Density-matrix conditions for an eight-site piece of the triangular lattice in the Hubbard model

The sites, with one orbital each, lie on a triangular grid:

 1   2   3
   4   5       6
         7   8

The 10 nearest-neighbour bonds are 1–2–3, 4–5, 7–8, 1–4, 2–4, 2–5, 3–5, 5–7 and 6–8. The Hamiltonian is H = −t Σ hᵢⱼ + U Σ nᵢ↑nᵢ↓, where hᵢⱼ = Σσ (c†ᵢσ cⱼσ + h.c.) hops along a bond. Here t = −1 and U = 8, so energies are in units of |t|.

We bound E₀, the lowest energy of this finite lattice model with four electrons and any spin, by minimizing ⟨H⟩ under conditions that every two-electron density matrix obeys. The dual solutions are verified in interval arithmetic.

Bounds are rounded outwards (lower ones down, upper ones up). Gaps, gains and their percentages come from the printed numbers.

The one-electron levels are −1.981, −1.480, −1.280, −0.609, 0.140, 0.697, 1.488 and 3.026, so four free electrons close a shell below a gap of 0.200. The best determinant found, with Sᶻ = 2, gives E₀ ≤ −5.3500 and a Lanczos vector of spin 1 over 784 determinants gives E₀ ≤ −5.6379, a correlation energy of 0.2879.

Averaged over spin rotations, the one- and two-electron density matrices have 1108 distinct entries, which fix ⟨H⟩ and are tied by ⟨Σnᵢ⟩ = 4 and ⟨c†c(Σnᵢ − 4)⟩ = 0. Condition D asks for ⟨A†A⟩ ≥ 0 for every combination A of products cc, which gives blocks of 36 singlet and 28 triplet pairs. Alone, it lets all 6 electron pairs take the ground state of two electrons with the one-body terms divided by 3. That energy is at least −1.1128 for a singlet and −1.1539 for a triplet, so E₀ ≥ 6×(−1.1539) = −6.9234.

Q does the same for c†c†, and G for c†c less a constant, with 64 charge and 64 spin operators. T1 and T2 ask for ⟨A†A + AA†⟩ ≥ 0 with A made of ccc or of c†cc, in which three-electron terms cancel. Here their terms lie on at most two sites or on one of the 13 connected triples.

conditions | largest block | seconds | E₀ ≥ | gap/correlation energy
DQ | 36 | 0.8 | −6.127 | 170%
DG | 64 | 1.3 | −5.808 | 59%
DQG | 64 | 1.5 | −5.7896 | 53%
DQG + T1 | 82 | 1.8 | −5.7758 | 48%
DQG + T2 terms within a bond | 68 | 1.7 | −5.7888 | 52%
DQG + T2 terms on any two sites | 176 | 3.1 | −5.7742 | 47%
DQG + T1 + T2 | 254 | 6.2 | −5.7040 | 23%

The optima found violate the missing conditions by these lowest eigenvalues, for A with a unit vector of coefficients over distinct products of spin orbitals.

optimum | Q (singlet, triplet) | G (charge, spin) | T1 (spin ½, 3/2) | T2 (spin ½, 3/2)
D | −1.0, ≈ 0 | −2.0, ≈ 0 | −0.99, ≥ 0 | −1.7, ≈ 0
DQ | imposed | −0.18, −0.16 | −0.071, ≥ 0 | −0.15, −0.11
DG | −0.071, ≥ 0 | imposed | −0.044, ≥ 0 | −0.045, −0.0053
DQG | imposed | imposed | −0.028, ≥ 0 | −0.041, −0.0049
DQG + T1 | imposed | imposed | imposed | −0.040, −0.0048

A most violated T2 operator at the DQG optimum has 2%, 61% and 37% of its weight on one, two and three sites. Of the 0.0856 that T1 and T2 gain together, T1 alone brings 16% and T2 within bonds 1%. Taking one block out of DQG lowers its unrounded bound by 4.191 for D's singlets, 0.129 for G's spin block, 0.032 for G's charge block, 0.025 for D's triplets and 0.018 for Q's singlets, and by under 0.001 for Q's triplets. Some of the uncertified optimal moments compare with the trial state's as follows.

moment | DQ | DQG | all five | trial state
⟨n₁⟩ | 0.449 | 0.504 | 0.500 | 0.499
⟨n₂⟩ | 0.613 | 0.614 | 0.611 | 0.610
⟨n₃⟩ | 0.439 | 0.438 | 0.426 | 0.411
⟨n₄⟩ | 0.563 | 0.565 | 0.567 | 0.566
⟨n₅⟩ | 0.613 | 0.585 | 0.582 | 0.582
⟨n₁↑n₁↓⟩ | 0.0003 | 0.001 | 0.001 | 0.002
⟨n₂↑n₂↓⟩ | 0.0002 | 0.001 | 0.001 | 0.0004
⟨n₃↑n₃↓⟩ | 0.0005 | 0.001 | 0.002 | 0.002
⟨n₄↑n₄↓⟩ | 0.002 | 0.004 | 0.005 | 0.006
⟨n₅↑n₅↓⟩ | 0.006 | 0.011 | 0.013 | 0.015
⟨h₁₂⟩ | −0.621 | −0.622 | −0.598 | −0.591
⟨h₁₄⟩ | −0.594 | −0.658 | −0.672 | −0.676
⟨h₂₃⟩ | −0.671 | −0.663 | −0.638 | −0.628
⟨h₂₄⟩ | −0.277 | −0.263 | −0.263 | −0.266
⟨h₂₅⟩ | −0.224 | −0.241 | −0.236 | −0.217
⟨S₁·S₂⟩ | 0.021 | 0.018 | 0.026 | 0.029
⟨S₁·S₄⟩ | −0.002 | 0.003 | 0.003 | 0.009
⟨S₂·S₃⟩ | −0.012 | 0.009 | 0.016 | 0.018
⟨S₂·S₄⟩ | 0.022 | 0.034 | 0.022 | 0.028
natural occupation 1 | 1.845 | 1.694 | 1.702 | 1.677
natural occupation 2 | 1.087 | 1.034 | 1.005 | 0.988
natural occupation 3 | 0.819 | 0.906 | 0.935 | 0.975
natural occupation 4 | 0.144 | 0.236 | 0.226 | 0.225

As U varies, the first three rungs give these lower bounds.

U | best determinant | trial spin | E₀ ≤ | DQ | DG | DQG | last gap/correlation energy
−4 | −10.937 | 0 | −11.463 | −25.612 | −11.552 | −11.552 | 17%
1 | −6.358 | 1 | −6.401 | −6.476 | −6.423 | −6.415 | 33%
2 | −6.021 | 1 | −6.171 | −6.341 | −6.218 | −6.207 | 24%
4 | −5.520 | 1 | −5.888 | −6.216 | −5.988 | −5.972 | 23%
8 | −5.3500 | 1 | −5.6379 | −6.127 | −5.808 | −5.7896 | 53%
16 | −5.350 | 1 | −5.474 | −6.074 | −5.701 | −5.685 | 170%